Ground-state bootstrap of a soft mode with two components

On the whole of ℝ², with ħ = 1, H = ½(p_x² + p_y²) + V and
  V = (x² + y²) − 0.25(x² + y²)² + 3x²y² + 0.25(x² + y²)³.
Bound the ground energy E₀ on both sides.

Bounds, including derived ones, are rounded outwards (lower ones down, upper ones up). Widths and growth factors come from the printed numbers, and keep two significant digits.

Expanded, V = 0.25x⁶ + 0.75x⁴y² + 0.75x²y⁴ + 0.25y⁶ − 0.25x⁴ + 2.5x²y² − 0.25y⁴ + x² + y². The ground state is invariant under y → −y, x → −x and (x, y) → (y, x). The partial derivatives of V are
  V_x = 1.5x⁵ + 3x³y² + 1.5xy⁴ − x³ + 5xy² + 2x
  V_y = 1.5x⁴y + 3x²y³ + 1.5y⁵ + 5x²y − y³ + 2y
Stationarity, ⟨[H, O]⟩ = 0, gives
  O = xp_x: ⟨p_x²⟩ = 1.5⟨x⁶⟩ + 3⟨x⁴y²⟩ + 1.5⟨x²y⁴⟩ − ⟨x⁴⟩ + 5⟨x²y²⟩ + 2⟨x²⟩
So E₀ = ⟨ε⟩, with ε = x⁶ + 3x⁴y² + 3x²y⁴ + y⁶ − 0.75x⁴ + 7.5x²y² − 0.75y⁴ + 2x² + 2y².

Every state has ⟨O†O⟩ ≥ 0, and the ground state also has ⟨O†[H, O]⟩ ≥ 0, as O cannot lower its energy. For O = ∂_x + W, with a polynomial W, these are ⟨P⟩ ≥ 0 and ⟨N⟩ ≥ 0, where
  P = xV_x + W² − W_x, N = ½V_xx − 2WV_x + 0.5|∇W|², and likewise in the other variables.

From below:
  O = ∂_x + 1.7x + 0.1x³ + 0.9xy²: P₁ = 1.51x⁶ + 3.18x⁴y² + 2.31x²y⁴ − 0.66x⁴ + 8.06x²y² + 4.59x² − 0.9y² − 1.7
  O = ∂_y + 1.7y + 0.9x²y + 0.1y³: P₂ = 2.31x⁴y² + 3.18x²y⁴ + 1.51y⁶ + 8.06x²y² − 0.66y⁴ − 0.9x² + 4.59y² − 1.7
  ε − 0.49P₁ − 0.49P₂ = 0.2601x⁶ + 0.3099x⁴y² + 0.3099x²y⁴ + 0.2601y⁶ − 0.4266x⁴ − 0.3988x²y² − 0.4266y⁴ + 0.1919x² + 0.1919y² + 1.666
This equals 1.666 + Σ vᵀGv, where the positive pivots of G's Gaussian elimination show that it is a sum of squares:
  v = (xy², x³, x), G = [0.1299, 0.10495, −0.0994; 0.10495, 0.2601, −0.2133; −0.0994, −0.2133, 0.1919], pivots ≈ 0.13, 0.18, 0.015
  v = (y³, x²y, y), G = [0.2601, 0.09, −0.2133; 0.09, 0.1, −0.1; −0.2133, −0.1, 0.1919], pivots ≈ 0.26, 0.069, 0.0070
Hence E₀ ≥ 1.666.

From above:
  O = ∂_x + 2.9x: N₃ = −8.7x⁶ − 17.4x⁴y² − 8.7x²y⁴ + 9.55x⁴ − 24.5x²y² + 0.75y⁴ − 13.1x² + 2.5y² + 5.205
  O = ∂_y + 2.9y: N₄ = −8.7x⁴y² − 17.4x²y⁴ − 8.7y⁶ + 0.75x⁴ − 24.5x²y² + 9.55y⁴ + 2.5x² − 13.1y² + 5.205
  −ε − 0.2N₃ − 0.2N₄ = 0.74x⁶ + 2.22x⁴y² + 2.22x²y⁴ + 0.74y⁶ − 1.31x⁴ + 2.3x²y² − 1.31y⁴ + 0.12x² + 0.12y² − 2.082
This equals −2.6 + 4.09x²y² + Σ vᵀGv:
  v = (y², x², 1), G = [0.376, 0.375, −0.424; 0.375, 0.378, −0.4245; −0.424, −0.4245, 0.518], pivots ≈ 0.38, 0.0040, 0.039
  v = (xy², x³, x), G = [2.22, 1.11, −1.27; 1.11, 0.74, −0.844; −1.27, −0.844, 0.969], pivots ≈ 2.2, 0.19, 0.0064
  v = (y³, y), G = [0.74, −0.843; −0.843, 0.968], pivots ≈ 0.74, 0.0077
Hence E₀ ≤ 2.6.

From above:
  O = ∂_x + 0.6x + 0.4x³ + 4.1xy²: P₅ = 1.66x⁶ + 6.28x⁴y² + 18.31x²y⁴ − 0.52x⁴ + 9.92x²y² + 1.16x² − 4.1y² − 0.6
  O = ∂_x + 2.5x: N₆ = −7.5x⁶ − 15x⁴y² − 7.5x²y⁴ + 8.75x⁴ − 20.5x²y² + 0.75y⁴ − 11.5x² + 2.5y² + 4.125
  O = ∂_y + 0.6y + 4.1x²y + 0.4y³: P₇ = 18.31x⁴y² + 6.28x²y⁴ + 1.66y⁶ + 9.92x²y² − 0.52y⁴ − 4.1x² + 1.16y² − 0.6
  O = ∂_y + 2.5y: N₈ = −7.5x⁴y² − 15x²y⁴ − 7.5y⁶ + 0.75x⁴ − 20.5x²y² + 8.75y⁴ + 2.5x² − 11.5y² + 4.125
  −ε − 0.15P₅ − 0.28N₆ − 0.15P₇ − 0.28N₈ = 0.851x⁶ − 0.3885x⁴y² − 0.3885x²y⁴ + 0.851y⁶ − 1.832x⁴ + 1.004x²y² − 1.832y⁴ + 0.961x² + 0.961y² − 2.13
This equals −2.18 + Σ vᵀGv:
  v = (y², x², 1), G = [0.0162, 0.014, −0.0225; 0.014, 0.0162, −0.0225; −0.0225, −0.0225, 0.05], pivots ≈ 0.016, 0.0041, 0.016
  v = (xy², x³, x), G = [0.0641, −0.226275, 0.244; −0.226275, 0.851, −0.9241; 0.244, −0.9241, 1.006], pivots ≈ 0.064, 0.052, 0.0018
  v = (y³, x²y, y), G = [0.851, −0.2263, −0.9241; −0.2263, 0.06405, 0.244; −0.9241, 0.244, 1.006], pivots ≈ 0.85, 0.0039, 0.0017
Hence E₀ ≤ 2.18.

Give weight 1 to x and y and weight 3 to each momentum. Both conditions, for all O up to a total weight, and stationarity, for products of two such O, form a semidefinite program in the moments. Its least and greatest ⟨H⟩ bound E₀, and its duals are checked exactly. The width between the bounds is relative to the zero-point energy, E₀ − min V ≈ 1.72.

constraints | free moments | lower | upper | width | seconds
⟨V⟩ with position moments only | 5 | −0.0001 | none | — | 0.02
weight 3, without ⟨O†[H, O]⟩ ≥ 0 | 5 | 1.676 | none | — | 0.03
weight 3 (12 operators) | 7 | 1.676 | 2.15 | 0.28 | 0.07
weight 4 (21 operators) | 12 | 1.705 | 1.735 | 0.017 | 0.1
weight 5 (33 operators) | 18 | 1.71648 | 1.7181 | 9.4×10⁻⁴ | 0.1
weight 6 (51 operators) | 24 | 1.716866 | 1.716919 | 3.1×10⁻⁵ | 0.2
weight 7 (75 operators) | 33 | 1.71688254 | 1.71688273 | 1.1×10⁻⁷ | 0.5

Trial states give E₀ ≤ 1.737 (Hartree product) and E₀ ≤ 1.71688258 (44 oscillator states a variable). The bootstrap's upper bound passes the first at weight 4.

With constraints left out at weight 5, each bound's distance from the opposite end of the best interval, [1.71688254, 1.71688258], grows by the factor in brackets:

restriction | lower | upper
momenta appear in no product | 1.7130 (×9.6) | 2.03 (×260)
no O above weight 3 mixes variables | 1.7127 (×10) | 1.88 (×130)
⟨O†O⟩ only without momenta | 1.28 (×1100) | 1.87 (×130)
⟨O†[H, O]⟩ ≥ 0 only to weight 4, stationarity kept | 1.71648 (×1.0) | 1.7249 (×6.6)
⟨O†O⟩ only to weight 4 | 1.705 (×30) | 1.734 (×14)

The same constraints bound other means. The further columns are uncertified.

mean of | certified at weight 5 | a loose optimum at weight 3, without ⟨O†[H, O]⟩ ≥ 0 | Hartree product state
x² | [0.24750, 0.24818] | 0.26 | 0.24
x²y² | [0.05240, 0.05282] | 0.056 | 0.058
x⁴ | [0.1754, 0.1769] | 0.20 | 0.16
p_x² | [1.0284, 1.0298] | 0.99 | 1.05

O = x − 0.04x³ − 0.14xy² has zero mean, ⟨O[H, O]⟩ ≤ 0.4416 and ⟨O²⟩ ≥ 0.22, so E₁ − E₀ ≤ 2.008 (diagonalization gives 2.005). The variance of x is at least 0.247, so the dipole sum rule makes its polarizability at least 4 × 0.247² ≥ 0.244. The harmonic approximation min V + ½Σω, with min V ≈ 0 and ω ≈ 1.41, 1.41, gives 1.41, which is provably too low.